Bound states of a waveguide link with two leads

· · · · · · A ·
· · · B · · C ·
· · D E · · F G
· H I J K L M ·
← N O · P Q · ·
· · R · · S T ·
· · · · · · ↓ ·

A to T are unit squares. Each arrow continues its row or column to infinity. With hard walls, bound the eigenvalues λₙ of −∇² below the continuum.

Bounds are rounded outwards (lower ones down, upper ones up). Gaps and binding energies come from the printed numbers.

The leads are 1 wide, so the continuum's edge is π² = 9.869604. Hersch's method gives each shared border its own number p, and adds p∫ψ² over that border to the energy on one side and −p∫ψ² on the other, which changes nothing in total. Each piece then separates into intervals with these Robin coefficients at their ends (∞ at walls), and λ₁ is at least the lowest piece's level. The table gives each interval's two coefficients and its ground state, with rounded constants and coordinates measured within the piece, and adds up the exact levels, each rounded down.

piece | x ends: ground state | y ends: ground state | level ≥
A | (∞, ∞): sin(πx) | (−2.6, ∞): sinh(2.57(1−y)) | 9.86 − 6.61 = 3.25
B | (∞, ∞): sin(πx) | (−2.6, ∞): sinh(2.57(1−y)) | 9.86 − 6.61 = 3.25
C | (∞, ∞): sin(πx) | (−2.6, 2.6): exp(−2.6y) | 9.86 − 6.76 = 3.10
D | (∞, −0.1): sin(1.50x) | (−0.8, ∞): sin(0.759(1−y)) | 2.26 + 0.57 = 2.83
E | (0.1, ∞): sin(1.63(1−x)) | (−0.6, 2.6): sin(0.512(1−y) + 0.19) | 2.66 + 0.26 = 2.92
F | (∞, 2.6): sin(2.40x) | (−1.7, 2.6): sinh(1.67(1−y) + 0.76) | 5.74 − 2.81 = 2.93
G | (−2.6, ∞): sinh(2.57(1−x)) | (∞, ∞): sin(πy) | −6.61 + 9.86 = 3.25
H | (∞, −0.8): sin(0.759x) | (0, ∞): cos(πy/2) | 0.57 + 2.46 = 3.03
I | (0.8, 0.8): cos(1.19x − 0.59) | (0.9, 0.8): cos(1.22y − 0.64) | 1.40 + 1.48 = 2.88
J | (−0.8, 1): sinh(0.751(1−x) + 0.97) | (∞, 0.6): sin(1.88y) | −0.57 + 3.53 = 2.96
K | (−1, 0.4): cosh(1.11(1−x) + 0.38) | (1, ∞): sin(2.03(1−y)) | −1.23 + 4.11 = 2.88
L | (−0.4, 1.6): sin(0.630(1−x) + 0.38) | (0, ∞): cos(πy/2) | 0.39 + 2.46 = 2.85
M | (−1.6, ∞): sinh(1.43(1−x)) | (∞, 1.7): sin(2.22y) | −2.04 + 4.94 = 2.90
N | (2.63, −0.5): sin(0.686x + 0.26) | (∞, 0): sin(πy/2) | 0.47 + 2.46 = 2.93
O | (0.5, ∞): sin(1.84(1−x)) | (2.6, −0.9): sinh(0.642y + 0.25) | 3.37 − 0.42 = 2.95
P | (∞, 0.2): sin(1.69x) | (∞, −1): y | 2.85
Q | (−0.2, ∞): sin(1.43(1−x)) | (1.6, 0): cos(1.01(1−y)) | 2.05 + 1.01 = 3.06
R | (∞, ∞): sin(πx) | (∞, −2.6): sinh(2.57y) | 9.86 − 6.61 = 3.25
S | (∞, 1.8): sin(2.25x) | (∞, −1.6): sinh(1.43y) | 5.04 − 2.04 = 3.00
T | (−1.8, ∞): sinh(1.68(1−x)) | (2.63, ∞): sin(2.40(1−y)) | −2.82 + 5.76 = 2.94

The leads at N and T, with p = −2.63, have π² − 2.63² ≥ 2.95. So λ₁ ≥ 2.83.

Cutting off a lead 1.5 widths down with a Robin wall of coefficient κ leaves a tail that costs at least its threshold minus κ². So λₙ is at least the smaller of that and the cut region's n-th level, which finite elements bound by Lehmann–Goerisch. The same functions, with tails that decay at the rate κ, give upper bounds. Binding is the edge minus the upper bound.

n | κ | lower | upper | binding/edge | gap/binding
1 | 2.533 | 3.45111 | 3.45118 | 65.0% | 0.0011%
2 | 2.365 | 4.27347 | 4.27354 | 56.7% | 0.0013%
3 | 2.176 | 5.12951 | 5.12955 | 48.0% | 0.00084%
4 | 1.481 | 7.67409 | 7.67437 | 22.2% | 0.013%
5 | 1.247 | 8.31297 | 8.31364 | 15.8% | 0.043%
6 | 0.925 | 9.01336 | 9.01372 | 8.67% | 0.042%
7 | 0.7694 | 9.27665 | 9.27733 | 6.00% | 0.11%

Neumann cuts at the arrows' tails leave level 8 at or above 9.8697, so exactly seven levels lie below the edge. The maps give the trial probabilities in percent (uncertified), with the sign of ψ, or ± where both signs matter.

n = 1, with under 1% in the leads:
 ·  ·  ·  ·  · <1  ·
 ·  · <1  ·  · <1  ·
 · 10  9  ·  · <1 <1
10 36 13  1 <1 <1  ·
 9 12  · <1 <1  ·  ·
 · <1  ·  · <1 <1  ·

n = 2, with under 1% in the leads:
  ·   ·   ·   ·   ·  <1   ·
  ·   ·  <1   ·   ·  <1   ·
  ·  <1  <1   ·   ·  <1  <1
 −1  −1  +1 +23 +24  +1   ·
 −1  −1   · +21 +25   ·   ·
  ·  <1   ·   ·  +1  <1   ·

n = 3, with 1% in the leads:
  ·   ·   ·   ·   ·  <1   ·
  ·   ·  +1   ·   ·  <1   ·
  · +11 +18   ·   ·  <1  <1
−10  ±9 +14  ±1  −1  <1   ·
−18 −14   ·  <1  −1   ·   ·
  ·  −1   ·   ·  <1  <1   ·

n = 4, with under 1% in the leads:
  ·   ·   ·   ·   ·  <1   ·
  ·   ·  <1   ·   ·  +7   ·
  ·  <1  <1   ·   · +52 +10
 <1  <1  <1  −1  +5 +22   ·
 <1  <1   ·  −2  ±1   ·   ·
  ·  <1   ·   ·  <1  <1   ·

n = 5, with 8% in the leads:
  ·   ·   ·   ·   ·  <1   ·
  ·   ·  <1   ·   ·  <1   ·
  ·  +1  <1   ·   ·  <1  <1
 <1  +1  −3 −11  −1  <1   ·
 <1  <1   ·  ±2 +15   ·   ·
  ·  <1   ·   · +32 +26   ·

n = 6, with 10% in the leads:
  ·   ·   ·   ·   ·  <1   ·
  ·   ·  −3   ·   ·  <1   ·
  ·  ±2 −15   ·   ·  −1  <1
 ±3 +24  ±6  −4  +3  <1   ·
−20  ±3   ·  <1  +1   ·   ·
  ·  <1   ·   ·  −2  −3   ·

n = 7, with 6% in the leads:
  ·   ·   ·   ·   ·  <1   ·
  ·   ·  −3   ·   ·  +2   ·
  ·  −7 −11   ·   ·  +5  +1
 −1  +3 +12 +15 −11  −3   ·
 −4  +1   ·  +3  −4   ·   ·
  ·  <1   ·   ·  +2  +6   ·